Free energy of the spin-½ Ising antiferromagnet in a tilted field on the medial trellis lattice at T = 3

The infinite medial trellis lattice has sites A to E in each cell (x,y). The bonds are A–B, A–B(1,0), A–D(1,−1), A–E(0,−1), B–C, B–C(−1,0), C–D, C–E, D–E, D–E(−1,0) and their translates, where a bare letter means cell 0. Each site has Pauli matrices X, Y, Z, and H is the sum of ZᵢZⱼ over bonds and −2 Xᵢ − 2 Zᵢ over sites. Bound f = −T ln tr e^(−H/T) per site.

Bounds are rounded outwards (lower ones down, upper ones up). Gaps and their scale Δ come from the printed numbers, and Δ is rounded up.

Cover the lattice with copies of a tile of N sites. The product of their Gibbs states gives Nf ≤ −T ln tr e^(−H_tile/T) + ⟨cut bonds⟩ (Gibbs–Bogoliubov). For a lower bound, put bonds related by H's symmetries in one class, and divide each coupling in the tile by the share of its class that the tiles keep. H is then the mean of that tiling's symmetric images, and as f is concave in H, Nf is at least the scaled tile's free energy.

The tile 1 = A, 2 = B, 3 = C, 4 = D, 5 = E has the trace e^(4.27) + e^(3.23) + e^(2.95) + e^(2.81) + e^(2.52) + … ≈ 192.66, and the cut bonds add 0.6411, so f ≤ −3.0283. Scaling 1–2, 2–3, 3–4, 3–5, 4–5 by 2 makes the trace e^(4.46) + e^(3.86) + e^(3.41) + e^(3.05) + e^(2.68) + … ≈ 258.76, so f ≥ −3.3336.

These are the bounds from the most compact tiles found, with times that leave out that search.
N | bonds kept | f ≥ | f ≤ | time
5 | 5 of 10 | −3.3336 | −3.0283 | 0.01 s
10 | 14 of 20 | −3.2678 | −3.0831 | 2 s

Now order the sites by y, then x, then letter. Give each a shield, a few earlier sites, and let h be its bonds to earlier sites plus its field. By strong subadditivity, f is at least the mean over sites of ⟨h⟩ − T[S(site and shield) − S(shield)]. Each term alone is at least −T ln λmax(R), where R is e^(−h/T) traced over the site.
A has the earlier neighbours D(1,−1), E(0,−1), and R has eigenvalues 2.461, 2.957 (×2), 4.665. Its shield then grows by A(−1,0).
B has the earlier neighbours A, C(−1,0), A(−1,0), and R has eigenvalues 2.582 (×4), 3.627 (×3), 6.186.
C has the earlier neighbour B, and R has eigenvalues 2.582, 3.627. Its shield then grows by E(−1,0), A.
D has the earlier neighbours C, E(−1,0), and R has eigenvalues 2.461, 2.957 (×2), 4.665. Its shield then grows by D(−1,0).
E has the earlier neighbours D, C, and R has eigenvalues 2.461, 2.957 (×2), 4.665. Its shield then grows by A.
So −(3/5) ln(4.665 × 6.186 × 3.627 × 4.665 × 4.665) gives f ≥ −4.64. The Markov entropy decomposition instead minimizes that mean over density matrices that agree wherever their images under H's symmetries overlap, with shields grown to k sites. Its gap to the best tiling's f ≤ −3.0831 is given relative to Δ = 1.12, the most that the best lower bound lets f lie below −T ln 2.
k | unknown averages | f ≥ | gap/Δ | time
1 | 146 | −3.2446 | 14% | 0.3 s
2 | 165 | −3.2370 | 14% | 0.2 s
3 | 453 | −3.1968 | 10% | 0.7 s

These are some uncertified averages in the density matrices that attain those bounds.
average | k = 1 | k = 2 | k = 3
⟨ZZ⟩ on A, B | −0.346 | −0.349 | −0.247
⟨ZZ⟩ on A, D(1,−1) | −0.131 | −0.122 | −0.120
⟨ZZ⟩ on D, E | −0.124 | −0.118 | −0.119
⟨X⟩ on A | 0.483 | 0.484 | 0.510
⟨Z⟩ on A | 0.221 | 0.222 | 0.228
⟨X⟩ on B | 0.492 | 0.485 | 0.506
⟨Z⟩ on B | 0.177 | 0.172 | 0.204
⟨X⟩ on D | 0.525 | 0.529 | 0.529
⟨Z⟩ on D | 0.243 | 0.243 | 0.240

With translations as the only lattice symmetry, k = 2 gives −3.2565. For comparison, the high-temperature series −T ln 2 − 5T⁻¹ + (42/5)T⁻² − (481/30)T⁻³ is no bound. It is set beside the bounds on f here.
T | k = 2 ≥ | tiles ≤ | series
12 | −8.717 | −8.659 | −8.685
6 | −4.871 | −4.767 | −4.833
3 | −3.237 | −3.083 | −3.407
3/2 | −2.695 | −2.516 | −5.390
3/4 | −2.584 | −2.403 | −30.258